Moment hierarchy for the mixed-spin (1/2, 1) Heisenberg model on a modulated diamond lattice, J = (−1, 0.5, 1, 0.3)

Spins 1/2 (A, B and C sites) and 1 (D sites) sit on an infinite diamond lattice with a periodic pattern of couplings. Its 3D cell has eight sites (A1 to A4, B, C1, C2, D), and B(0,0,1) is B shifted by (0,0,1) cells. Each cell's 16 bonds form four symmetry classes:
class 1, J₁ = −1: A1–B, A2–B, A3–B, A4–B(0,0,1) (making four-arm stars)
class 2, J₂ = 0.5: A1–C2(1,0,0), A2–C2, A3–C1(0,1,−1), A4–C1 (making three-site paths)
class 3, J₃ = 1: A1–D, A2–D(−1,1,0), A3–D(0,1,0), A4–D(−1,0,1) (making four-arm stars)
class 4, J₄ = 0.3: A1–C1, A2–C1(0,1,0), A3–C2(1,0,−1), A4–C2 (making three-site paths)
H = Σ J Sᵢ·Sⱼ counts each bond once, with ħ = 1. Bound the ground-state energy per site, e.

Bounds and proved ranges are rounded outwards (lower ends down, upper ends up). Gaps and percentages come from the printed numbers.

Let c₁, c₂, c₃, c₄ be the means of ⟨S·S⟩ over each class. Then e = −0.5 c₁ + 0.25 c₂ + 0.5 c₃ + 0.15 c₄. Adding angular momenta shows −c₁ ≥ −1/4 on a bond, c₂ + c₃ ≥ −5/4 on a two-arm star (A1, C2(1,0,0), D), c₂ + c₃ + c₄ ≥ −3/2 on a three-arm star (A1, C1, C2(1,0,0), D) and 4c₃ ≥ −3 on a four-arm star (D, A1, A3(0,−1,0), A2(1,−1,0), A4(1,0,−1)). Multiplying by 0.5, 0.1, 0.15 and 0.0625 and summing gives e ≥ −0.6625.

Any state bounds e from above. These repeat a unit along the given cell vectors, perhaps with commuting or disjoint gates on top, so that interval arithmetic can evaluate them on the infinite lattice.
optimized unit | repeated by | e ≤
eight unentangled spins | (1,0,0) (0,1,0) (0,0,1) | −0.475 + 10⁻⁶
eight spins with 16 commuting gates exp(−iθSᶻSᶻ), one a bond, in local axes | (1,0,0) (0,1,0) (0,0,1) | −0.5653
one 9-site and one 7-site cluster | (1,0,0) (0,2,0) (0,0,1) | −0.5684
one 9-site and one 7-site cluster joined by four 4-site gates | (1,1,0) (1,0,1) (0,1,1) | −0.5776

The matrix ⟨P†Q⟩ over any list of operators is positive semidefinite in every state. A ground state averaged over symmetries keeps its energy, so entries can be equated under translations and 4 point operations, and many vanish or coincide by spin symmetries and time reversal. Optimizing over the remaining entries, or moments, is a semidefinite program, whose dual certificate is verified in interval arithmetic. Lists are centred on A1, B, C1 and D, with 1 included, and reach is the sum of an operator's sites' distances from the centre, in bonds. For example, with A1, B, C2(1,0,0) as sites 0 to 2, the matrix's real part, summed over components, includes
P \ Q | S₀ | S₁ | S₂ | iS₀×S₁ | iS₀×S₂
S₀ | 3/4 | c₁ | c₂ | −c₁ | −c₂
S₁ | c₁ | 3/4 | ⟨S₁·S₂⟩ | c₁ | 0
S₂ | c₂ | ⟨S₁·S₂⟩ | 3/4 | 0 | c₂
iS₀×S₁ | −c₁ | c₁ | 0 | 3/8 − (1/2)c₁ | (1/2)⟨S₁·S₂⟩
iS₀×S₂ | −c₂ | 0 | c₂ | (1/2)⟨S₁·S₂⟩ | 3/8 − (1/2)c₂

rung | operators added (how many at each centre) | moments | e ≥ | relative gap to −0.5776 | uncertified c₁, c₂, c₃, c₄ | seconds
1 | Sᵢ to reach 1 (5+5+5+5) | 18 | −1.2874 | 123% | 0.75, −0.75, −1.22, −0.75 | <0.1
2 | Sᵢ to reach 2 (17+17+17+17) | 90 | −1.2874 | 123% | 0.75, −0.75, −1.22, −0.75 | <0.1
3 | Sᵢ·Sⱼ on bonds to reach 1 (4+4+4+4) | 92 | −0.7616 | 32% | 0.25, −0.45, −0.93, −0.41 | <0.1
4 | Sᵢ×Sⱼ on bonds to reach 3 (16+16+16+16) | 368 | −0.6226 | 7.8% | 0.23, −0.37, −0.74, −0.29 | 0.2
5 | rank-2 SᵢSⱼ on bonds to reach 1 (4+4+4+4) | 368 | −0.6226 | 7.8% | 0.23, −0.37, −0.74, −0.29 | 0.1
6 | products of spins two steps apart to reach 2 (54+54+54+54) | 1236 | −0.6094 | 5.5% | 0.23, −0.36, −0.73, −0.28 | 1
7 | three-spin products to reach 2 (24+24+24+24) | 1238 | −0.6044 | 4.6% | 0.22, −0.36, −0.72, −0.28 | 2
8 | Sᵢ to reach 3 (41+41+41+41); Sᵢ·Sⱼ on bonds to reach 5 (52+52+52+52); rank-2 SᵢSⱼ on bonds to reach 3 (16+16+16+16); three-spin products to reach 3 (72+72+72+72) | 4232 | −0.5988 | 3.7% | 0.22, −0.35, −0.72, −0.28 | 27
Rank 2 is the symmetric traceless part of the tensor product, and pairs two steps apart get all three products. Three-spin products live on connected triples, as Sᵢ(Sⱼ·Sₖ) and Sᵢ·(Sⱼ×Sₖ). The levels of a two-arm star require c₃ + c₄ ≥ −1.25, but rungs 1, 2 and 3 have −1.97, −1.97 and −1.34. Rung 4 has −1.03.

Starting from rung 7's −0.6044, each group of operators is either dropped or extended by one shell, and the extensions' gains were used to choose rung 8:
operators | e ≥ if dropped | next reach (how many) | moments | e ≥ if extended
Sᵢ | −0.6188 | 3 (41+41+41+41) | 1856 | −0.6005
Sᵢ·Sⱼ on bonds | −0.6054 | 3 (16+16+16+16) | 1580 | −0.6044
Sᵢ×Sⱼ on bonds | −0.6185 | not run | – | –
rank-2 SᵢSⱼ on bonds | −0.6044 | 3 (16+16+16+16) | 1580 | −0.6044
products of spins two steps apart | −0.6126 | not run | – | –
three-spin products | −0.6094 | 3 (72+72+72+72) | 1718 | −0.6021
Dropping Sᵢ costs most, 0.0144 or 54% of that rung's gap. Of the extensions that were run, that of Sᵢ gains most, 0.0039 or 15% of that rung's gap. Adding Sᵢ·Sⱼ on bonds gained 0.5258 at first, but only 0.001 of that is lost by dropping them now.

Rung 8 raises the −0.6625 worked out above to −0.5988, with a separate certificate that isn't printed. So −0.5988 ≤ e ≤ −0.5776, which is 0.1026 to 0.1238 below the unentangled state's −0.475. Quantum Monte Carlo on 1728 sites at temperature 1/20 gives an uncertified −0.5838 ± 0.0001, 71% of the way from the lower bound to the upper. Minimizing and maximizing a mean under rung 7 and e ≤ −0.5776 bounds it too.
symmetry-averaged mean | rung 8, uncertified | best trial state | proved range
c₁ | 0.222 | 0.217 | 0.153 to 0.248
c₂ | −0.350 | −0.322 | −0.463 to −0.186
c₃ | −0.718 | −0.714 | not run
c₄ | −0.275 | −0.213 | −0.423 to −0.047
S·S on A1–A2 (2 steps) | 0.178 | not run | ≥ −0.088
S·S on A1–A3 (2 steps) | 0.183 | not run | −0.011 to 0.244
S·S on A1–C2 (3 steps) | −0.202 | not run | −0.435 to 0.174
S·S on A1–B(1,0,0) (3 steps) | 0.231 | not run | not run
S·S on A1–A1(1,0,0) (4 steps) | 0.203 | not run | not run

At other values of J₃, rung 7 and a state with commuting gates, its repeating unit and angles chosen afresh for each row, give these bounds, beside the rung's uncertified means:
J₃ | e ≥ | e ≤ | relative gap | c₁ | c₂ | c₃ | c₄ | S·S on A1–A2
0.25 | −0.3421 | −0.3232 | 5.8% | 0.24 | −0.39 | −0.66 | −0.29 | 0.21
0.5 | −0.4271 | −0.4011 | 6.5% | 0.23 | −0.38 | −0.69 | −0.29 | 0.20
0.75 | −0.5150 | −0.4824 | 6.8% | 0.23 | −0.37 | −0.71 | −0.28 | 0.19
1.25 | −0.6948 | −0.6492 | 7.0% | 0.22 | −0.36 | −0.73 | −0.28 | 0.19
1.5 | −0.7859 | −0.7337 | 7.1% | 0.22 | −0.35 | −0.73 | −0.28 | 0.18
2 | −0.9694 | −0.9037 | 7.3% | 0.21 | −0.34 | −0.74 | −0.27 | 0.18